First stop band for sound in a laminate of two layers

Longitudinal waves cross an infinite laminate of period 1, obeying −(p u′)′ = λ w u with λ = (2πν)². Its layers have thicknesses d = 0.5 and 0.5, moduli p = 20 and 5, and densities w = 12 and 1. Bound the frequencies ν₁ and ν₂ at the edges of the first gap.

Bounds are rounded outwards (lower ones down, upper ones up). Percentages come from the printed numbers, and those after “at least” are rounded down.

The edges are the two lowest antiperiodic eigenvalues λⱼ = 1/xⱼ, and by Hadamard's theorem the period's transfer matrix has (2 + tr T)/4 = Π(1 − λxⱼ). A layer with r = d/p, m = wd and φ² = λrm multiplies (u, pu′) by [[cos φ, r sin φ/φ], [−λm sin φ/φ, cos φ]]. The running product T is a power series with exact rational coefficients, shown here cut short and rounded:

through layer | r | m | T₁₁ | T₁₂ | T₂₁ | T₂₂
1 | 0.025 | 6 | 1 − 0.075λ + 0.0009375λ² | 0.025 − 0.000625λ | −6λ + 0.15λ² | 1 − 0.075λ + 0.0009375λ²
2 | 0.1 | 0.5 | 1 − 0.7λ + 0.022917λ² | 0.125 − 0.0095833λ | −6.5λ + 0.34167λ² | 1 − 0.1125λ + 0.0033333λ²

The full, unrounded product has
(2 + tr T)/4 ≈ 1 − 0.203125 λ + 0.006562500 λ² − 8.185764×10⁻⁵ λ³ + 5.456349×10⁻⁷ λ⁴ − 2.262628×10⁻⁹ λ⁵ + …

The xⱼ are the Green's operator's eigenvalues, all positive, and Newton's identities give its traces sₙ = Σ xⱼⁿ:
s₁ = Σr Σm/4 = 0.125×6.5/4 = 0.203125
s₂ ≈ 0.203125 s₁ − 0.006562500 × 2 ≈ 0.02813477
s₃ ≈ 0.203125 s₂ − 0.006562500 s₁ + 8.185764×10⁻⁵ × 3 ≈ 0.004627440
s₄ ≈ 0.203125 s₃ − 0.006562500 s₂ + 8.185764×10⁻⁵ s₁ − 5.456349×10⁻⁷ × 4 ≈ 0.0007697591
s₅ ≈ 0.203125 s₄ − 0.006562500 s₃ + 8.185764×10⁻⁵ s₂ − 5.456349×10⁻⁷ s₁ + 2.262628×10⁻⁹ × 5 ≈ 0.0001281933

Since x₁ ≤ s₁, ν₁ ≥ 0.353 (Lyapunov, Krein). The ratio sₙ/sₙ₋₁ bounds x₁ from below, being a weighted mean of the xⱼ. Likewise the roots of (s₃ − xs₂)(s₅ − xs₄) = (s₄ − xs₃)² are Ritz values, and bound x₁ and x₂ from below. From these s₂ to s₅, x² − 0.183249x + 0.00277993 ≈ 0, so x₁ ≥ 0.16655 and x₂ ≥ 0.0166. Each leaves less of s₅ for the other: x₁⁵ + x₂⁵ ≤ s₅, with x₂ ≤ x₁, gives x₁ ≤ 0.16657 and x₂ ≤ 0.0335. The exact traces confirm all four. Without rounding, in terms of ν = 1/(2π√x), and ending at other traces, against a true gap of about 0.7752 (uncertified, from the roots of 2 + tr T):

last trace | ν₁ | ν₂ | share of the gap proved
1 | ≥ 0.353 | ≥ 0.499 | none
2 | [0.388, 0.428] | ≥ 0.517 | 11.5%
3 | [0.3898, 0.3925] | ≥ 0.670 | 35.8%
4 | [0.38996, 0.39009] | [0.828, 1.603] | 56.5%
5 | [0.3899725, 0.3899755] | [0.996, 1.233] | 78.2%
6 | [0.3899728, 0.3899730] | [1.098, 1.180] | 91.3%
7 | [0.3899728, 0.3899729] | [1.145, 1.169] | 97.4%
8 | [0.3899728, 0.3899729] | [1.1599, 1.1661] | 99.3%
9 | [0.3899728, 0.3899729] | [1.1639, 1.1655] | 99.8%

Nine traces take 14 ms and forbid 0.3899729 < ν < 1.1639, a band 99.6% as wide as its central frequency. By their upper bounds, the two edges supply at least 81% and 9.1% of s₁, and 99% and 0.14% of s₃. The travel time is Σ√(rm) ≈ 0.387 + 0.224, so Bragg's condition gives ν ≈ 0.818, inside the gap.